The saturation field of a spin-½ Heisenberg strip with one site, one triangle and five squares per cell

Each site n ∈ ℤ has a spin Sₙ of length ½ (ħ = 1), and

H = H₀ − h Sᶻ_total, with H₀ = Σₙ [Sₙ·Sₙ₊₂ + 0.5 Sₙ·Sₙ₊₃ + Sₙ·Sₙ₊₄].

Bracket h_sat, the least h at which the polarized state is a ground state.

Upper bounds are rounded up.

The polarized state has ⟨H₀⟩ = 2 × 1/4 + 0.5 × 1/4 = 0.625 per site. A magnon (one spin lowered by a step) of momentum k costs h + T(k), with T(k) = −2.5 + cos 2k + 0.5 cos 3k + cos 4k.

With u = cos k, h + T = h + 8u⁴ + 2u³ − 6u² − 1.5u − 2.5. This is h at k = 0 and h − 1 at k = π. Over all k, the largest root in h occurs at k ≈ 0.300π. Below it a magnon lowers the energy, so h_sat ≥ h₁ ≈ 4.093568.

For each spin let ν = ½ − Sᶻ and β = S⁺. Then, summing the quadratic form over sites, H = const + β†(h + T)β + V, with

V = Σₙ [νₙνₙ₊₂ + 0.5 νₙνₙ₊₃ + νₙνₙ₊₄].

Every part is nonnegative at h₁, so h_sat = h₁ exactly.

For comparison, H is the sum of the translates of

K = (1/3) (S₁·S₃ + S₂·S₄ + S₃·S₅) + (1/4) (S₁·S₄ + S₂·S₅) + S₁·S₅ − h[(1/5) (Sᶻ₁ + Sᶻ₂ + Sᶻ₃ + Sᶻ₄ + Sᶻ₅)],

whose polarized state lies below all its states with 1, 2, 3 and 4 magnons beyond h ≈ 6.5501, 4.171, 2.781 and 1.638 respectively (no larger number needs more than the highest of these), so h_sat ≤ 6.551. Adding to K the best terms that cancel between translates gives 4.09357.

With coupling g on Sₙ·Sₙ₊₂ + Sₙ·Sₙ₊₄, the cluster S₁…S₇ confirms each h₁ as h_sat to 0.00001:

g | h₁ | reached at
−1 | 1 | k = π
0.25 | 1.7630 | k ≈ 0.314π
0.5 | 2.5371 | k ≈ 0.307π
1.5 | 5.6534 | k ≈ 0.297π
2 | 7.2145 | k ≈ 0.296π
3 | 10.3379 | k ≈ 0.294π